Two strictly correlated electrons in a super-Gaussian dot with a dome-shaped core

In the continuous plane, two electrons have a density ρ that is the sum of a part ∝ (1 − r²/4)³ for r < 2, holding 1, and a part ∝ exp(−r³/8), holding 1. Pairs at distance d repel with w = exp(−d/2)/d. V is the least mean repulsion of any plan, a joint distribution of the two positions with density ρ.

Bounds on the repulsion are rounded outwards (lower ones down, upper ones up). Gaps come from the printed numbers.

The distance is at most r₁ + r₂, with equality on opposite sides of the centre. Its mean is therefore at most ∫rρ ≈ 1·0.81270 + 1·1.4770 = 2.2897, and as w is falling and convex, V ≥ w(∫rρ) ≥ 0.139. Convexity also makes it best to match small radii with large ones, since swapping partners brings two distances closer together whenever one pair has both larger radii. With N(r) the mean number within r, the optimal plan has N(r₁) = t and N(r₂) = 2 − t, for t uniform in (0, 1). The two radii meet at r = 1.04.

To bound its energy, cut t into K equal slices. Since w is convex, a pair's mean repulsion in a slice is at least w at its mean distance (Jensen), and at most the chord of w there, drawn across all distances that the positions' ranges allow (w at the least, if they are unbounded). For K = 5, with the chords from unrounded radii:
t | inner radius | outer radius | mean distance | repulsion ≥ | ≤
0 to 0.2 | 0 to 0.406 | 2.06 to ∞ | 0.2677 + 2.465 | 0.0933 | 0.1729
0.2 to 0.4 | 0.406 to 0.589 | 1.65 to 2.06 | 0.501 + 1.84 | 0.1325 | 0.1388
0.4 to 0.6 | 0.589 to 0.745 | 1.39 to 1.65 | 0.6684 + 1.512 | 0.1541 | 0.1580
0.6 to 0.8 | 0.745 to 0.891 | 1.20 to 1.39 | 0.8182 + 1.293 | 0.1648 | 0.1677
0.8 to 1 | 0.891 to 1.04 | 1.04 to 1.20 | 0.9651 + 1.119 | 0.1692 | 0.1717

Averaging over the slices, with the last upper bound standing for V in gap/V:
K | V ≥ | V ≤ | gap/V | time
1 | 0.139 | 0.572 | 302% | <0.01 s
2 | 0.141 | 0.248 | 75% | <0.01 s
5 | 0.14278 | 0.16182 | 13% | 0.01 s
20 | 0.14326 | 0.14510 | 1.3% | 0.03 s
100 | 0.143325 | 0.143484 | 0.11% | 0.1 s
500 | 0.1433320 | 0.1433489 | 0.012% | 0.5 s

The dual certificate is the Kantorovich potential u, with u′(r) = w′(r + f), where f is the partner's radius, and u(∞) = 0. Then u(r₁) + u(r₂) − w(d) is greatest on the plan, where it equals 0.415, so V = ∫ρu − 0.415. Uncertified values:
r | N(r) | f | w(r + f) | u(r) | u(f)
0.089 | 0.010 | 3.12 | 0.063 | 0.411 | 0.066
0.2 | 0.050 | 2.64 | 0.085 | 0.404 | 0.095
0.35 | 0.151 | 2.203 | 0.109 | 0.392 | 0.132
0.5 | 0.296 | 1.84 | 0.133 | 0.375 | 0.172
0.63 | 0.450 | 1.57 | 0.151 | 0.358 | 0.208
0.74 | 0.594 | 1.398 | 0.161 | 0.341 | 0.234
0.85 | 0.743 | 1.251 | 0.166 | 0.324 | 0.257
0.96 | 0.894 | 1.123 | 0.169 | 0.306 | 0.278
1.1 | 1.077 | 0.982 | 0.170 | 0.282 | 0.302
1.3 | 1.310 | 0.811 | 0.165 | 0.250 | 0.330
1.6 | 1.568 | 0.616 | 0.149 | 0.204 | 0.360
2.2 | 1.848 | 0.351 | 0.109 | 0.133 | 0.392